18 strictly correlated electrons in a dome-shaped dot

In the continuous plane, 18 electrons have a density ρ ∝ (1 − r²/4)³ for r < 2. Pairs at distance d repel with w = 1/d. V is the least mean repulsion of any plan, a joint distribution of the 18 positions with density ρ.

Bounds on V and on integrals are rounded outwards (lower ones down, upper ones up), and percentages come from the printed numbers unless stated otherwise. The tangent's constant term is rounded down.

For a closed-form bound, project each position stereographically to a unit vector X in three dimensions, with r = 0.66 on the equator. Then 1/d = cc′/|X − X′| for c² = 1.32/(0.4356 + r²). By its tangent in |X − X′|² near 1.45², 1/|X − X′| is at least 0.7064 + 0.328 X·X′. The pair sums are squares of Σc and ΣcX less self-terms, and a mean square is at least the squared mean. With ∫ρc ≥ 20.52, ∫ρc² ≤ 24.88 and |∫ρcX| ≥ 0.49, this gives V ≥ ½[0.7064(20.52² − 24.88) + 0.328(0.49² − 24.88)] ≥ 135.

Upper bounds. The mean number N(r) within r is 1, 2, … at r = 0.238, 0.341, 0.422, 0.494, 0.559, 0.621, 0.681, 0.739, 0.798, 0.857, 0.917, 0.980, 1.05, 1.12, 1.20, 1.30, 1.43. Cut ρ into 1800 thin annuli of equal weight, deal them into 100 equally likely configurations, optimize each one's angles and rotate it at random. Placing electrons at N(r) = t, 1 + t, 2 + t, … for 0 < t < 1 gives V ≤ 159.182, the zigzag t, 2 − t, 2 + t, 4 − t, 4 + t, … gives 159.023, and annealing the deal gives 158.885 (8 s).

Lower bounds. Suppose w ≥ g = u(r) + u(r′) + Σ_{l≤L} K_l(r, r′) cos lθ at all radii and mutual angles θ, where each kernel K_l is positive semidefinite. Summed over all pairs and self-pairs, its term is a sum of squared multipole moments, which average at least those of ρ (zero for l > 0). So V ≥ 17∫ρu + ½∬ρρK₀ − ½Σ∫ρK_l(r, r). A semidefinite program finds g in 20 radial splines, and interval arithmetic checks it everywhere, lowering it slightly where needed. Gaps to the best plan are relative to its repulsion:
L | unknowns | V ≥ | gap | time | g at r = r′ = 0.8
0 | 210 | 106.491 | 33% | 4 s | 0.625
1 | 420 | 137.293 | 14% | 8 s | 0.882 + 0.386 cos θ
2 | 630 | 149.348 | 6.0% | 9 s | 1.034 + 0.608 cos θ + 0.199 cos 2θ
3 | 840 | 154.714 | 2.6% | 10 s | 1.135 + 0.762 cos θ + 0.319 cos 2θ + 0.113 cos 3θ
4 | 1050 | 157.118 | 1.1% | 10 s | 1.209 + 0.878 cos θ + 0.418 cos 2θ + 0.188 cos 3θ + 0.065 cos 4θ
6 | 1470 | 158.615 | 0.17% | 14 s | 1.294 + 1.018 cos θ + 0.534 cos 2θ + 0.283 cos 3θ + 0.141 cos 4θ + 0.061 cos 5θ + 0.019 cos 6θ
8 | 1890 | 158.756 | 0.081% | 20 s | 1.317 + 1.058 cos θ + 0.568 cos 2θ + 0.312 cos 3θ + 0.165 cos 4θ + 0.080 cos 5θ + 0.034 cos 6θ + 0.011 cos 7θ + 0.002 cos 8θ
12 | 2730 | 158.762 | 0.077% | 39 s | 1.317 + 1.057 cos θ + 0.567 cos 2θ + 0.312 cos 3θ + 0.165 cos 4θ + 0.080 cos 5θ + 0.034 cos 6θ + 0.011 cos 7θ + 0.002 cos 8θ
Terms of g under 0.0005 in size are left out.

So 158.762 ≤ V ≤ 158.885. What follows is uncertified. In the best plan, multipole fluctuations account for 5% of the unrounded gap (l = 0), 5% (l = 1), 5% (l = 2), 6% (l = 3), 4% (l = 4) and 3% (l = 6). The rest is any other l, w − g on the plan's pairs, and discretization.

The bound's derivative approximates the Kantorovich potential v = δV/δρ; a trap −v would balance the repulsion. The last three columns are averages over the best plan, for an electron at r and for the count within r:
r | N(r) | ρ | v − v(1.6) | r² × outward force | distance to nearest neighbour | count's variance
0.11 | 0.22 | 5.7 | 14.6 | 0.03 | 0.43 | 0.2
0.18 | 0.58 | 5.6 | 14.4 | 0.13 | 0.43 | 0.2
0.38 | 2.46 | 5.1 | 13.1 | 1.21 | 0.44 | 0.5
0.52 | 4.40 | 4.6 | 11.8 | 2.89 | 0.47 | 0.5
0.63 | 6.15 | 4.2 | 10.6 | 4.64 | 0.47 | 0.3
0.74 | 8.01 | 3.7 | 9.23 | 7.00 | 0.49 | 0.5
0.85 | 9.89 | 3.2 | 7.81 | 9.49 | 0.50 | 0.8
0.97 | 11.84 | 2.6 | 6.25 | 12.14 | 0.55 | 0.2
1.1 | 13.74 | 1.9 | 4.64 | 14.26 | 0.59 | 0.4
1.3 | 16.00 | 1.1 | 2.48 | 16.46 | 0.68 | 0.2
1.5 | 17.34 | 0.48 | 0.731 | 17.34 | 0.79 | 0.4
1.6 | 17.70 | 0.27 | 0 | 17.51 | 0.87 | 0.3

How closely the rounded series for g follow w at r = r′ = 0.8 (rounded and not yet lowered, they can slightly exceed it):
θ | w | L = 1 | L = 2 | L = 4 | L = 12
15° | 4.788 | 1.255 | 1.794 | 2.585 | 3.149
30° | 2.415 | 1.216 | 1.660 | 2.146 | 2.320
45° | 1.633 | 1.155 | 1.464 | 1.632 | 1.632
60° | 1.250 | 1.075 | 1.239 | 1.219 | 1.246
75° | 1.027 | 0.982 | 1.019 | 0.974 | 1.027
90° | 0.884 | 0.882 | 0.835 | 0.856 | 0.883
105° | 0.788 | 0.782 | 0.704 | 0.785 | 0.788
120° | 0.722 | 0.689 | 0.631 | 0.717 | 0.722
150° | 0.647 | 0.548 | 0.607 | 0.625 | 0.646
180° | 0.625 | 0.496 | 0.625 | 0.626 | 0.625

Each program's dual is a relaxed pair distribution. In any plan 18 + 2⟨Σ_{i<j} cos lθ⟩ is a mean square, but these distributions need to keep it nonnegative only for l ≤ L:
l | L = 1 | L = 2 | L = 4 | L = 12 | plan
1 | 0.1 | 0.2 | 0.1 | 0.1 | 0.1
2 | −280 | 0.3 | 1.2 | 0.8 | 1.0
3 | 67 | −264 | 0.6 | 3 | 2.7
4 | 299 | 84 | 5 | 1.2 | 0.8
5 | −60 | 41 | −213 | 1.6 | 2.9
6 | −236 | 257 | 102 | 23 | 20